A one-dimensional mixture of four Bose gases with contact repulsion

Spinless particles fill an infinite line, with ħ = 1, total density 1 and pair potentials λc δ(x − x′). We bound the ground-state energy per particle, E, at λ = 0.02, 0.1, 0.5 and 2.

Species | Density | Mass | c with A | c with B | c with C | c with D
A (boson) | 0.1 | 1 | 2 | 1 | 0 | 0
B (boson) | 0.4 | 1 | 1 | 6 | 5 | 3
C (boson) | 0.4 | 1 | 0 | 5 | 5 | 3
D (boson) | 0.1 | 1 | 0 | 3 | 3 | 4

Bounds on E and e(γ) are rounded outwards (lower ones down, upper ones up). Gaps come from the printed numbers.

A Lieb–Liniger gas of density n, inverse mass μ and coupling g has the energy density μn³e(γ)/2, with γ = g/(μn). Here e rises from γ at weak coupling to π²/3, and is enclosed from its integral equation, at the unrounded γ. The lowest state of any symmetry is bosonic, so this is a lower bound for any set of species that share μ and g. Split H into such pieces, where the μ's of those that hold a species add to at most its 1/mass, and the g's of those that hold a pair to at most its λc. The pieces' energies add to a lower bound.

λ | Piece | n | μ | g | γ | e(γ) ≥ | Energy
0.02 | BCD | 0.9 | 0.57 | 0.06 | 0.117 | 0.10086 | 0.020955
0.02 | AB | 0.5 | 0.096 | 0.02 | 0.417 | 0.31366 | 0.001882
0.02 | BC | 0.8 | 0.334 | 0.04 | 0.150 | 0.12656 | 0.010821
0.02 | A | 0.1 | 0.904 | 0.02 | 0.221 | 0.18023 | 0.000081
0.02 | D | 0.1 | 0.43 | 0.02 | 0.465 | 0.34437 | 0.000074
So E ≥ 0.03381.
0.1 | BCD | 0.9 | 0.57 | 0.3 | 0.585 | 0.41688 | 0.08661
0.1 | AB | 0.5 | 0.086 | 0.1 | 2.33 | 1.1580 | 0.00622
0.1 | BC | 0.8 | 0.344 | 0.2 | 0.727 | 0.49752 | 0.04381
0.1 | A | 0.1 | 0.914 | 0.1 | 1.09 | 0.68435 | 0.00031
0.1 | D | 0.1 | 0.43 | 0.1 | 2.33 | 1.1580 | 0.00025
So E ≥ 0.1372.
0.5 | BCD | 0.9 | 0.63 | 1.5 | 2.65 | 1.254 | 0.2880
0.5 | AB | 0.5 | 0.017 | 0.4 | 47.1 | 3.027 | 0.0032
0.5 | BC | 0.8 | 0.353 | 1 | 3.54 | 1.484 | 0.1341
0.5 | A | 0.1 | 0.983 | 0.6 | 6.10 | 1.932 | 0.0009
0.5 | D | 0.1 | 0.37 | 0.5 | 13.5 | 2.509 | 0.0005
So E ≥ 0.426. Unused coupling: AB 0.1, BB 0.1.
2 | BCD | 0.9 | 0.73 | 6 | 9.13 | 2.245 | 0.5974
2 | BC | 0.8 | 0.27 | 4 | 18.5 | 2.686 | 0.1857
2 | A | 0.1 | 1 | 4 | 40.0 | 2.984 | 0.0015
2 | D | 0.1 | 0.27 | 2 | 74.1 | 3.119 | 0.0004
So E ≥ 0.785. Unused coupling: AB 2, BB 2.

From above, a group of species shares one Lieb–Liniger wavefunction, with μ averaged over its particles and g over its pairs. Groups that overlap are independent, and add the mean field λc n n′ for each two of their species. Separate domains divide the line; n is then the density inside one, and its energy is weighted by its share.

λ | Group | Domain (share) | n | μ | g | γ | e(γ) ≤ | Energy
0.02 | A | 1 (1) | 0.1 | 1 | 0.04 | 0.400 | 0.3030 | 0.000152
0.02 | BCD | 1 (1) | 0.9 | 1 | 194/2025 | 0.106 | 0.09245 | 0.033698
Mean field adds 0.000800, so E ≤ 0.03465.
0.1 | A | 1 (1) | 0.1 | 1 | 0.2 | 2.00 | 1.0504 | 0.00053
0.1 | BCD | 1 (1) | 0.9 | 1 | 194/405 | 0.532 | 0.38561 | 0.14055
Mean field adds 0.00400, so E ≤ 0.1451.
0.5 | A | 1 (0.53) | 10/53 | 1 | 1 | 5.30 | 1.8172 | 0.0032
0.5 | CD | 1 (0.53) | 50/53 | 1 | 2.16 | 2.29 | 1.1468 | 0.2552
0.5 | B | 2 (0.47) | 40/47 | 1 | 3 | 3.53 | 1.4813 | 0.2146
So E ≤ 0.473.
2 | A | 1 (0.54) | 5/27 | 1 | 4 | 21.6 | 2.7604 | 0.0047
2 | CD | 1 (0.54) | 25/27 | 1 | 8.64 | 9.33 | 2.2612 | 0.4847
2 | B | 2 (0.46) | 20/23 | 1 | 12 | 13.8 | 2.5226 | 0.3815
So E ≤ 0.871.

Method | λ = 0.02 | λ = 0.1 | λ = 0.5 | λ = 2
E ≥, pieces of one species (0.03 s per λ) | 0.01440 | 0.0530 | 0.132 | 0.185
E ≥, pieces of up to two species (0.09 s) | 0.02947 | 0.1182 | 0.357 | 0.633
E ≥, pieces of up to three species (0.09 s) | 0.03381 | 0.1372 | 0.426 | 0.785
E ≥, pieces of up to four species (0.09 s) | 0.03381 | 0.1372 | 0.426 | 0.785
E ≤, all independent | 0.03601 | 0.1611 | 0.673 | 2.347
E ≤, one group | 0.03525 | 0.1509 | 0.524 | 1.072
E ≤, all apart | 0.04271 | 0.1786 | 0.588 | 1.127
E ≤, best grouping | 0.03465 | 0.1451 | 0.473 | 0.871
best gap/upper bound | 2.4% | 5.4% | 9.9% | 9.9%